Which solvable potential comes closest to the Cornell potential for bottomonium?

In the continuum in three dimensions, H = −0.2∇² + V(r), in GeV and GeV⁻¹, for two quarks of mass 5, with V(r) = −0.4/r + 0.2r. With n radial nodes, bound the levels (n = 0, ℓ = 3), (n = 1, ℓ = 2), (n = 3, ℓ = 0) and (n = 0, ℓ = 6) by pointwise comparison with solvable potentials. Errors, in brackets, are relative to the kinetic energy.

Bounds are rounded outwards (lower ones down, upper ones up). Errors and the gap come from the printed numbers.

Let U be V plus the centrifugal term. If U − W ≥ c everywhere, min–max puts each level above c plus W's level, and U − W ≤ c puts it below. Each c is proved in interval arithmetic, for rounded parameters. Only some of the forms tried are listed. On each side the last is the best, leaving aside any that barely improves on a simpler one. Errors are measured from the middle of the node count's interval.

For n = 0, ℓ = 3, U = −0.4/r + 0.2r + 2.4/r², and a validated node count gives 0.87821 < E < 0.87822, with a kinetic energy near 0.384.
- The Coulomb form, W = 0.2[s(s − 1)/r² − b/r], has the level 0.2[−b²/(2n + 2s)²]. With s = 4 and b = 10.8: W = 2.4/r² − 2.16/r and U − W ≥ 1.1865, tightest at r ≈ 3.0. Adding 0.2[−(10.8/8)²] ≈ −0.3645 gives E ≥ 0.822 (15%).
- The Pöschl–Teller form, W = 0.2[α²s(s − 1)/sinh²(αr) − α²b(b + 1) sech²(αr)], has the level 0.2[−α²(b − s − 2n)²] if b > s + 2n. With α = 0.18, s = 3.56 and b = 14.7: W = 0.059056128/sinh²(0.18r) − 1.4955192 sech²(0.18r) and U − W ≥ 1.68003, tightest at r ≈ 2.2 and 4.0. Adding 0.2[−(0.18·11.14)²] ≈ −0.80417 gives E ≥ 0.8758 (0.63%).
- From below, the search found no gain from moving s away from 4 in the Coulomb form.
- The oscillator form, W = 0.2[s(s − 1)/r² + b²r²], has the level 0.2[b(4n + 2s + 1)]. With s = 4 and b = 0.429: W = 2.4/r² + 0.0368082r² and U − W ≤ 0.1382, tightest at r ≈ 3.2. Adding 0.2[0.429·9] ≈ 0.7722 gives E ≤ 0.911 (8.5%).
- The trigonometric Rosen–Morse form, W = 0.2[s(s − 1)α²/sin²(αr) − bα cot(αr)], has the level 0.2[−b²/(2n + 2s)² + α²(n + s)²] inside a wall at π/α. With α = 0.32, s = 4.79 and b = 10.3: W = 0.371795968/sin²(0.32r) − 0.6592 cot(0.32r) and U − W ≤ 0.6431, tightest at r ≈ 2.1. Adding 0.2[1.5328² − (10.3/9.58)²] ≈ 0.238703 gives E ≤ 0.8819 (0.96%).
- From above, the search found no gain from moving s away from 4 in the oscillator form.
The gap is 1.6%. This is how far the two best curves lie from U:
r | 1.6 | 2.3 | 3.1 | 4 | 5
probability inside r | 2% | 15% | 50% | 84% | 98%
Pöschl–Teller, below | 0.01286 | 0.00008 | 0.00139 | 0.00021 | 0.00812
trigonometric Rosen–Morse, above | 0.01162 | 0.00052 | 0.00219 | 0.00091 | 0.01847

For n = 1, ℓ = 2, U = −0.4/r + 0.2r + 1.2/r², and a validated node count gives 0.98873 < E < 0.98874, with a kinetic energy near 0.424.
- Coulomb, with s = 3 and b = 10.8: W = 1.2/r² − 2.16/r and U − W ≥ 1.1865, tightest at r ≈ 3.0. Adding 0.2[−(10.8/8)²] ≈ −0.3645 gives E ≥ 0.822 (39%).
- Pöschl–Teller, with α = 0.19, s = 2.57 and b = 14.1: W = 0.029131978/sinh²(0.19r) − 1.5372102 sech²(0.19r) and U − W ≥ 1.63628, tightest at r ≈ 1.5 and 4.5. Adding 0.2[−(0.19·9.53)²] ≈ −0.65573 gives E ≥ 0.9805 (1.9%).
- Oscillator, with s = 3 and b = 0.391: W = 1.2/r² + 0.0305762r² and U − W ≤ 0.2134, tightest at r ≈ 3.7. Adding 0.2[0.391·11] ≈ 0.8602 gives E ≤ 1.074 (20%).
- Trigonometric Rosen–Morse, with α = 0.34, s = 3.71 and b = 8.81: W = 0.232450792/sin²(0.34r) − 0.59908 cot(0.34r) and U − W ≤ 0.6624, tightest at r ≈ 1.5 and 4.4. Adding 0.2[1.6014² − (8.81/9.42)²] ≈ 0.3380 gives E ≤ 1.001 (2.9%).

For n = 3, ℓ = 0, U = −0.4/r + 0.2r, and a validated node count gives 1.1875 < E < 1.1876, with a kinetic energy near 0.513.
- Pöschl–Teller, with α = 0.31, s = 0.61 and b = 9.88: W = −0.004572438/sinh²(0.31r) − 2.066042368 sech²(0.31r) and U − W ≥ 1.2591, tightest at r ≈ 0.23 and 4.8. Adding 0.2[−(0.31·3.27)²] ≈ −0.2055 gives E ≥ 1.053 (26%).
- Oscillator, with s = 1 and b = 0.343: W = 0.0235298r² and U − W ≤ 0.3353, tightest at r ≈ 4.6. Adding 0.2[0.343·15] ≈ 1.0290 gives E ≤ 1.365 (35%).
- Trigonometric Rosen–Morse, with α = 0.38, s = 1.61 and b = 5.64: W = 0.028363048/sin²(0.38r) − 0.42864 cot(0.38r) and U − W ≤ 0.7464, tightest at r ≈ 0.58 and 5.3. Adding 0.2[1.7518² − (5.64/9.22)²] ≈ 0.5389 gives E ≤ 1.286 (19%).

For n = 0, ℓ = 6, U = −0.4/r + 0.2r + 8.4/r², and a validated node count gives 1.34243 < E < 1.34244, with a kinetic energy near 0.508.
- Coulomb, with s = 7 and b = 22.1: W = 8.4/r² − 4.42/r and U − W ≥ 1.7933, tightest at r ≈ 4.5. Adding 0.2[−(22.1/14)²] ≈ −0.4984 gives E ≥ 1.294 (9.5%).
- Pöschl–Teller, with α = 0.12, s = 6.46 and b = 26.6: W = 0.101582208/sinh²(0.12r) − 2.1143808 sech²(0.12r) and U − W ≥ 2.5095, tightest at r ≈ 3.6. Adding 0.2[−(0.12·20.14)²] ≈ −1.16818 gives E ≥ 1.3413 (0.22%).
- Oscillator, with s = 7 and b = 0.339: W = 8.4/r² + 0.0229842r² and U − W ≤ 0.3473, tightest at r ≈ 4.7. Adding 0.2[0.339·15] ≈ 1.0170 gives E ≤ 1.365 (4.4%).
- Trigonometric Rosen–Morse, with α = 0.21, s = 8.74 and b = 23.2: W = 0.596651832/sin²(0.21r) − 0.9744 cot(0.21r) and U − W ≤ 1.02271, tightest at r ≈ 3.7. Adding 0.2[1.8354² − (23.2/17.48)²] ≈ 0.32143 gives E ≤ 1.3442 (0.35%).

By these comparisons, the step from (n = 0, ℓ = 3) up to (n = 1, ℓ = 2) is between 0.098 and 0.126, which proves their order.